Two qubits with antisymmetric exchange, and one mode with rotating-wave coupling

With Pauli matrices X, Y, Z and an untruncated oscillator a, in units of a's quantum,
H = 0.5(Z₁ + Z₂) + 0.5(X₁Z₂ − Z₁X₂) + a†a + [(0.4X₂ − 0.4iY₂)a† + h.c.].
Bound the ground energy E from below, by sums of squares and by constraints on the ground state's moments.

Bounds are rounded outwards (lower ones down, upper ones up). Gaps and percentages come from the printed numbers.

H is real. A Ritz state with up to 4 quanta gives E ≤ −1.49339779, which is S ≈ 0.0792 below the uncoupled level at −1.4142. Dropping the square A†A with A = 0.4X₂ − 0.4iY₂ + a leaves −0.32 + 0.5Z₁ + 0.18Z₂ + 0.5(X₁Z₂ − Z₁X₂), so E ≥ −1.5586, a gap of 0.82 S.

Any other squares A†A may be dropped too, if what remains acts on the qubits alone. Letting A combine a, a† and qubit operators of the same symmetry gives −1.4960, closing 96% of that gap. Further terms in A, the best pair first, with the runners-up in brackets:
Z₁Z₂a and Z₁Z₂a†: −1.49356, 99.8% closed (in their place, the pair with Z₂a would reach about −1.49361 and that with Z₁a −1.49374).

Allowing every A that is linear in the oscillator is the same as minimizing ⟨H⟩ over moments of degree 2 with all ⟨A†A⟩ ≥ 0, and gives −1.49339780. An eigenstate also has ⟨[H, O]⟩ = 0.
A ground state has ⟨O†[H, O]⟩ ≥ 0 as well, since O cannot lower its energy. One case limits the fourth moment:
O = a²: ⟨0.8X₂a†²a − 0.8iY₂a†²a + 2a†²a²⟩ ≤ 0.

With O running over the products whose commutator fits the degree, and ⟨Oᵢ†[H, Oⱼ]⟩ a positive matrix, these constraints leave the bound at −1.49339780, a gap of 1.3e-7 S, both at degree 2 (51 moments, 20 ms) and at degree 4 (125 moments, 0.1 s). The solver's residuals are bounded with the ground state's ‖aᵏψ‖ ≤ 0.8ᵏ, which follows from taking those powers for O. Maximizing ⟨H⟩ under all the constraints gives E ≤ −1.4933977 with no trial state.

With ⟨H⟩ held below the Ritz bound, the squares and commutators of degree 4, with the limits on fourth moments, enclose these moments of the equal mixture of ground states:
moment | optimum with squares of degree 2 (uncertified) | proved
⟨Z₁⟩ | −0.763 | [−0.7635, −0.7634]
⟨Z₂⟩ | −0.533 | [−0.5330, −0.5329]
⟨X₁Z₂⟩ | −0.620 | [−0.6200, −0.6199]
⟨Z₁X₂⟩ | 0.833 | [0.8329, 0.8330]
⟨X₂a⟩ | −0.179 | [−0.1788, −0.1787]
⟨iY₂a⟩ | −0.070 | [−0.0703, −0.0702]
⟨a²⟩ | 0.043 | [0.0434, 0.0435]
⟨a†a⟩ | 0.080 | [0.0804, 0.0805]